Enclosing the natural occupation numbers of chlorosilane

Chlorosilane, H₃SiCl, has Si–Cl in that order along the threefold axis z, and one H in the yz plane. It has Si–H = 1.49 Å, Si–Cl = 2.08 Å and ∠HSiCl = 109°. Ĥ is the Coulomb Hamiltonian of 4 electrons (30 more are frozen) in 15 orbitals: 4e⁴ of Hartree–Fock (RHF) in cc-pVDZ, and the span of their 13 most occupied MP2 natural virtuals. Its rounded integrals define a finite-basis problem, not the continuum one. Energies are in mEh, with totals counted from E(RHF) = −750.222 Eh. The Fock levels are 4e −450 (71% on Cl), 5e 407, 10a₁ 439, 6e 638, 11a₁ 691, 7e 791, 12a₁ 907, 8e 981 and 9e 1009. Percentages are uncertified weights of orbitals on sets of like atoms and, below, of vectors in excitations i → a of the RHF determinant (only the largest are listed).

ψ is the lowest of 2130 ¹A′ states (in Cs), and n₁ ≥ … ≥ n₁₅ are the eigenvalues of its spin-summed one-electron density matrix. Given sharp floors L under its energy and β under the next level, bound them from the energies E and occupations of trial states φ: the normalized Møller–Plesset wavefunctions through a given order. Bounds are rounded outwards. Widths are taken from the printed bounds; other table entries, intermediate steps and diagnostics use unrounded values.

As an exception, sums of occupations come from their rounded bounds. The margin (±) from Weyl's inequality is rounded up.

The second ¹A′ level (94% 4e → 5e), rounded down, is β = 571. A verified Cholesky factorization of Ĥ − β plus a rank-one term proves that only ψ lies below it (this step needs the whole matrix, and is not timed below). A converged Temple bound gives L ≈ −35.392. By Eckart, the angle between φ and ψ has sin²θ ≤ (E − L)/(β − L). Half of any orbital's occupation is a probability, sin²α, and no measurement separates two states by more than their angle, so α moves by at most θ. By min–max this holds for each n_k.

Order 2 lies 0.053851 above L, so θ ≤ arcsin √(0.053851/606.392) ≈ 0.009424. Its n₃ = 0.00555 has α = 0.0527, so ψ's lies between 2 sin²(0.0527 − θ) and 2 sin²(0.0527 + θ), in [0.0037, 0.0078]. Its n₂ = 1.9841 has α = 1.4814, so ψ's lies between 2 sin²(1.4814 − θ) and 2 sin²(1.4814 + θ), in [1.9805, 1.9873]. Weyl's inequality with the trace distance gives only n₃ = 0.0055 ± 0.0189, which does not even prove it positive. The last column divides by the uncertified true n₃ = 0.00576.
φ | dimension | ms to find φ | E − L | θ ≤ | true θ (uncertified) | n₂ of φ | of ψ | n₃ of φ | of ψ | width/n₃
RHF | 1 | <0.1 | 35.4 | 0.245 | 0.13 | 2 | [1.883, 2] | 0 | [0, 0.117] | 20
order 1 | 196 | 3 | 1.15 | 0.0437 | 0.025 | 1.9878 | [1.970, 1.998] | 0.0044 | [0, 0.017] | 3.0
order 2 | 2130 | 6 | 0.0539 | 0.00943 | 0.0055 | 1.9841 | [1.9805, 1.9873] | 0.0055 | [0.0037, 0.0078] | 0.71
order 3 | 2130 | 9 | 0.00333 | 0.00235 | 0.0014 | 1.9834 | [1.9825, 1.9843] | 0.0057 | [0.0052, 0.0063] | 0.19
order 4 | 2130 | 11 | 0.000262 | 0.000657 | 0.00042 | 1.9832 | [1.98300, 1.98349] | 0.0058 | [0.00561, 0.00590] | 0.050

With order 4's θ ≤ 0.000657:
occupation | φ's natural orbital | in φ | α | in ψ
n₁, n₂ | 100% 4e | 1.98324 | 1.47913 | [1.98300, 1.98349]
n₃, n₄ | 98% 8e | 0.00576 | 0.05367 | [0.00561, 0.00590]
n₅, n₆ | 61% 5e | 0.00504 | 0.05022 | [0.00490, 0.00518]
n₇ | 63% 11a₁ | 0.00320 | 0.03999 | [0.00309, 0.00331]
n₈, n₉ | 45% 7e | 0.00279 | 0.03737 | [0.00269, 0.00290]
n₁₀ | 66% 10a₁ | 0.00113 | 0.02375 | [0.00106, 0.00120]
n₁₁, n₁₂ | 34% 5e | 0.00058 | 0.01707 | [0.000538, 0.000629]
n₁₃, n₁₄ | 62% 6e | 0.00029 | 0.01213 | [0.000263, 0.000327]
n₁₅ | 93% 12a₁ | 0.00027 | 0.01154 | [0.000236, 0.000298]

The weak occupations, from n₃ on, add up to [0.0323, 0.0347], while 4 less the others gives [0.03302, 0.03400]. Provably none lies between 0.02 and 1.98, a common rule for choosing active orbitals. Lowering L by 0.1 would widen n₃ to [0.0033, 0.0089], by 1 to [0.0003, 0.0178] and by 10 to [0, 0.066].